A one-dimensional cluster ABCD with contact forces

The real line holds one particle A of mass 1, one particle B of mass 5, one particle C of mass 4 and one particle D of mass 1. H = Σpᵢ²/2mᵢ + Σgᵢⱼδ(xᵢ − xⱼ) over six pairs (ħ = 1), where g(AB) = 0, g(AC) = −1, g(AD) = −1, g(BC) = −3, g(BD) = 1 and g(CD) = −3. Is ABCD stable, and where is the bottom E of its spectrum?

Decimal bounds, including those on the margin of stability, are rounded outwards (lower ones down, upper ones up). Percentages come from the printed bounds.

A pair of reduced mass μ has the cusp exp(−κ|x|), with κ = −μg: κ(AB) = 0 × 5/6 = 0, κ(AC) = 1 × 4/5 = 4/5, κ(AD) = 1 × 1/2 = 1/2, κ(BC) = 3 × 20/9 = 20/3, κ(BD) = −1 × 5/6 = −5/6 and κ(CD) = 3 × 4/5 = 12/5. So AC is bound at −½ × 4/5 × 1 = −2/5, AD is bound at −½ × 1/2 × 1 = −1/4, BC is bound at −½ × 20/3 × 3 = −10 and CD is bound at −½ × 12/5 × 3 = −18/5.

Hall–Post: the internal kinetic energy is the sum of the pairs' relative ones with weights (mᵢ + mⱼ)/11, and each weight divides that pair's energy. Dropping the BD repulsion leaves E ≥ −(2/5)/(5/11) − (1/4)/(2/11) − 10/(9/11) − (18/5)/(5/11) = −8063/360 ≥ −22.3973.

Barta: E is at least the least Hψ/ψ of any positive ψ. The product ψ of the six cusps cancels every δ, and decays in each gap at the rate a = Σκ of the pairs spanning it. With vᵢ = −∂ᵢ ln ψ/mᵢ, the twelve orderings up to reflection have
ordering | a | v | Hψ/ψ = −Σ½mv² | probability, rounded to sum to 1
ABCD | 13/10, 107/15, 31/15 | −13/10, −7/6, 19/15, 31/15 | −8633/900 | 0.1855
ABDC | 13/10, 107/15, 148/15 | −13/10, −7/6, −41/15, 37/15 | −18137/900 | 0.0389
ACBD | 13/10, 287/30, 31/15 | −13/10, −31/15, 3/2, 31/15 | −15433/900 | 0.1383
ACDB | 13/10, 287/30, 35/6 | −13/10, −31/15, 56/15, 7/6 | −17783/900 | 0.0490
ADBC | 13/10, 71/30, 148/15 | −13/10, −16/15, −3/2, 37/15 | −17287/900 | 0.1171
ADCB | 13/10, 71/30, 35/6 | −13/10, −16/15, −13/15, 7/6 | −5687/900 | 0.1981
BACD | 35/6, 107/15, 31/15 | −7/6, −13/10, 19/15, 31/15 | −8633/900 | 0.0414
BADC | 35/6, 107/15, 148/15 | −7/6, −13/10, −41/15, 37/15 | −18137/900 | 0.0087
BCAD | 35/6, 71/30, 31/15 | −7/6, 13/15, 3/10, 31/15 | −6377/900 | 0.1246
BDAC | 35/6, 287/30, 148/15 | −7/6, −56/15, −3/10, 37/15 | −20327/900 | 0.0065
CABD | 148/15, 287/30, 31/15 | −37/15, 3/10, 3/2, 31/15 | −17977/900 | 0.0182
CBAD | 148/15, 71/30, 31/15 | −37/15, 3/2, 3/10, 31/15 | −17977/900 | 0.0737
The least value, in BDAC, proves E ≥ −20327/900 ≥ −22.5856. The probabilities go as 1/Πa, and averaging with their unrounded values gives E ≤ −12.8410.

The v need not be a gradient. Squaring ∂ᵢ + mᵢvᵢ proves E ≥ −max Σ½mv² whenever the separation speeds of two neighbours, before and after their exchange, add up to at least −2g: 0 for AB, 2 for AC, 2 for AD, 6 for BC, −2 for BD and 6 for CD. The optimum rounds to this, with v reversed and negated in mirror images.
ordering | v | Σ½mv²
ABCD | −1.4, −1.4, 1.42, 2.74 | 13.6666
ABDC | −1.1, −0.81, −2.72, 1.96 | 13.62765
ACBD | −1.3, −1.81, 1.37, 1.74 | 13.60325
ACDB | −1.36, −1.62, 3.28, 0.91 | 13.62305
ADBC | −1.42, −1.08, −1.17, 2.08 | 13.66645
ADCB | −1.95, −2.17, −1.07, 1.68 | 13.6015
BACD | −1.36, −1.36, 1.25, 3.13 | 13.57225
BADC | −0.97, −1.26, −2.08, 2.04 | 13.63245
BCAD | −1.63, 1.2, 0.59, 2.81 | 13.64435
BDAC | −0.76, −3.22, −0.4, 1.86 | 13.6274
CABD | −2.05, 0.46, 1.22, 1.68 | 13.643
CBAD | −2.03, 1.14, 0.38, 2.04 | 13.6438
In ABCD, for instance, AB has 0 + 0 = 0 with BACD, BC has 2.82 + 3.18 = 6 with ACBD and CD has 1.32 + 4.68 = 6 with ABDC. Hence E ≥ −13.6666.

For an upper bound, let the rate in a gap depend freely on the two groups that it separates: a = 1.4 for A–BCD, 6.9 for B–ACD, 9.1 for C–ABD, 2.3 for D–ABC, 7.6 for AB–CD, 9.2 for AC–BD and 2.9 for AD–BC.
ordering | probability, rounded to sum to 1 | v | Σ½mv² | contacts Σga
ABCD | 0.1905 | −1.4, −1.24, 1.325, 2.3 | 10.98 | −22.8 − 6.9 = −29.7
ABDC | 0.0481 | −1.4, −1.24, −1.5, 2.275 | 16.30 | 7.6 − 27.3 = −19.7
ACBD | 0.1574 | −1.4, −1.95, 1.38, 2.3 | 15.99 | −1.4 − 27.6 + 2.3 = −26.7
ACDB | 0.0525 | −1.4, −1.95, 2.3, 1.38 | 15.99 | −1.4 − 27.6 + 6.9 = −22.1
ADBC | 0.1262 | −1.4, −1.5, −1.24, 2.275 | 16.30 | −1.4 + 2.9 − 27.3 = −25.8
ADCB | 0.1664 | −1.4, −1.5, −1, 1.38 | 8.866 | −1.4 − 8.7 − 20.7 = −30.8
BACD | 0.0387 | −1.38, −0.7, 1.325, 2.3 | 11.16 | −7.6 − 6.9 = −14.5
BADC | 0.0098 | −1.38, −0.7, −1.5, 2.275 | 16.48 | −7.6 − 27.3 = −34.9
BCAD | 0.1013 | −1.38, 1, 0.6, 2.3 | 9.586 | −20.7 − 2.9 − 2.3 = −25.9
BDAC | 0.0081 | −1.38, −2.3, 0.1, 2.275 | 17.76 | 6.9 − 9.2 − 9.1 = −11.4
CABD | 0.0242 | −2.275, −0.1, 1.38, 2.3 | 17.76 | −9.1 + 2.3 = −6.8
CBAD | 0.0768 | −2.275, 1.24, 0.6, 2.3 | 17.02 | −27.3 − 2.3 = −29.6
The unrounded entries give E ≤ −13.1969, and sums of 3, 8 and 24 such functions give −13.2624, −13.3337 and −13.3647 (1.3 s).

Against E ≤ −13.3647, relative gaps are 68% for Hall–Post, 69% for Barta and 2.0% for the unrounded v, whose bound is −13.6330 (30 ms). Dropping the BD repulsion lowers that to −15.260. Uncertified, the optimum's multipliers (and the trial state) give probability 0.177 (0.187) to ABCD, 0.174 (0.166) to ACBD and 0.126 (0.151) to ADCB, the trial state's three likeliest orderings, while ⟨δ⟩ is 1.06 (1.12) for AB, 1.23 (1.23) for AC, 1.02 (1.01) for AD, 6.54 (6.56) for BC, 1.33 (1.49) for BD and 2.24 (2.10) for CD.

The same bound on the fragments gives thresholds of at least −12.3790 for A + BCD, at least −10.4477 for D + ABC, −41/4 for AD + BC, at least −4.8696 for B + ACD, −18/5 for AB + CD, −2/5 for AC + BD and at least −0.2501 for C + ABD. So ABCD is stable, by at least 0.9857, or about 7.4% of |E|.